Temple's bound with a proved gap for a 16-site piece of the square lattice in the Hubbard model

The sites, with one orbital each, lie on a square grid:

 1   2   3   4
 5   6   7   8   9  10
    11          12  13  14
                    15  16

The 20 nearest-neighbour bonds are 1–2–3–4, 5–6–7–8–9–10, 12–13–14, 15–16, 1–5, 2–6, 3–7, 4–8, 6–11, 9–12, 10–13, 13–15 and 14–16. The Hamiltonian is H = −t Σ hᵢⱼ + U Σ nᵢ↑nᵢ↓, where hᵢⱼ = Σσ (c†ᵢσ cⱼσ + h.c.) hops along a bond. Here t = 1 and U = 4, so energies are in units of t.

With four electrons and total spin 0, this finite lattice model has 5,440 multiplets, with energies E₀ ≤ E₁ ≤ …. We bound E₀ from both sides, using only products of the Hamiltonian with vectors.

Bounds are rounded outwards: lower ones (including Temple's ρ) down, and upper ones (the mean energies) up. Differences and percentages come from the printed numbers.

Temple's inequality says that a state with mean energy m and variance σ² gives E₀ ≥ m − σ²/(ρ − m), provided that m < ρ ≤ E₁. It follows from ⟨(H − E₀)(H − ρ)⟩ ≥ 0. A Ritz value for E₁ is an upper bound, so it can't serve as ρ. But the repulsion is positive, so no level Eⱼ falls as U grows, and at U = 0 all are known. The one-electron levels are ±2.7468, ±2.4725, ±1.8407, ±1.3706, ±0.8814, ±0.5460 and 0 (four times). Listing their occupations from the lowest up, the free singlets begin:

level | occupations | energy
E₀ | 22 | −10.4386
E₁ | 211 | −9.8068
E₂ | 121 | −9.5325
E₃ | 2101 | −9.3367
E₄ | 202 | −9.1750
E₅ | 1201 | −9.0624

The free E₁ gives ρ = −9.807, but at U = 4 the best trial state has m = −9.715494, which is above it. So start from E₃ ≥ −9.337 and raise U in steps, with the start and the steps planned from the numerical low spectrum up to the final U. Eⱼ ≥ x means that at most j levels lie below x, so finding i of them in a window under x leaves at most j − i below the window, there and at all larger U. Residuals verify each value to 10⁻⁴ (0.04 s in all, without the planning).

U | known | eigenvalues found below that | conclusion
0.6 | E₃ ≥ −9.337 | −9.3428 | E₂ ≥ −9.343
2 | E₂ ≥ −9.343 | −9.3615 | E₁ ≥ −9.362

So ρ = −9.362 is valid at U = 4, whereas such a chain from E₂ is estimated to end near −9.54. The trial states are Lanczos vectors grown from the free ground singlet, which has Σ⟨nᵢ↑nᵢ↓⟩ = 0.00400 + 0.02774 + 0.02278 + 0.00381 + 0.00503 + 0.04622 + 0.02894 + 0.01048 + 0.01775 + 2×0.01654 + 0.00088 + 0.08953 + 2×0.01116 + 0.00469 = 0.31725, and so m ≈ −10.4386 + 4×0.31725. The tridiagonal matrix begins with −9.17, −0.28, 1.29, 5.01, 0.40 on its diagonal and 2.05, 3.34, 6.91, 5.34 beside it. Lehmann's bound is Temple's for the vector of the same Krylov space that makes it highest. Widths are shares of the 0.546 that m gains in all.

Lanczos steps | m ≥ E₀ | σ² | ρ − m | Temple | width | Lehmann | width
0 | −9.169 | 4.21 | −0.193 | no bound | – | no bound | –
1 | −9.620 | 0.515 | 0.258 | −11.62 | 366% | −11.44 | 333%
2 | −9.672 | 0.250 | 0.310 | −10.48 | 148% | −10.21 | 99%
3 | −9.697 | 0.0716 | 0.335 | −9.92 | 41% | −9.85 | 28%
4 | −9.707 | 0.0461 | 0.345 | −9.85 | 26% | −9.775 | 12%
6 | −9.7142 | 0.00535 | 0.3522 | −9.730 | 2.9% | −9.7231 | 1.6%
8 | −9.71513 | 0.001014 | 0.35313 | −9.7181 | 0.54% | −9.7167 | 0.29%
10 | −9.71536 | 0.000383 | 0.35336 | −9.7165 | 0.21% | −9.71576 | 0.073%
12 | −9.71545 | 0.000121 | 0.35345 | −9.71580 | 0.064% | −9.71558 | 0.024%
15 | −9.715489 | 0.0000214 | 0.353489 | −9.715550 | 0.011% | −9.715511 | 0.0040%
20 | −9.715494 | 0.00000045 | 0.353494 | −9.715496 | 0.00037% | −9.715495 | 0.00018%

Taking E₀ ≈ −9.715494, after three steps the upper bound is off by 0.018 and Temple's by 0.20. The inequality allows the admixed states to sit at ρ, 0.353 above E₀, while their typical excitation energy σ²/(m − E₀) is 0.0716/0.018 ≈ 4.0. The numerical E₁ ≈ −9.116 in place of ρ would narrow Temple's last bracket by a factor of 1.70. Temple's last bound is −9.715496, and Lehmann's best gives −9.715495 ≤ E₀ ≤ −9.715494. This singlet is nondegenerate, with the next at least 0.353494 higher.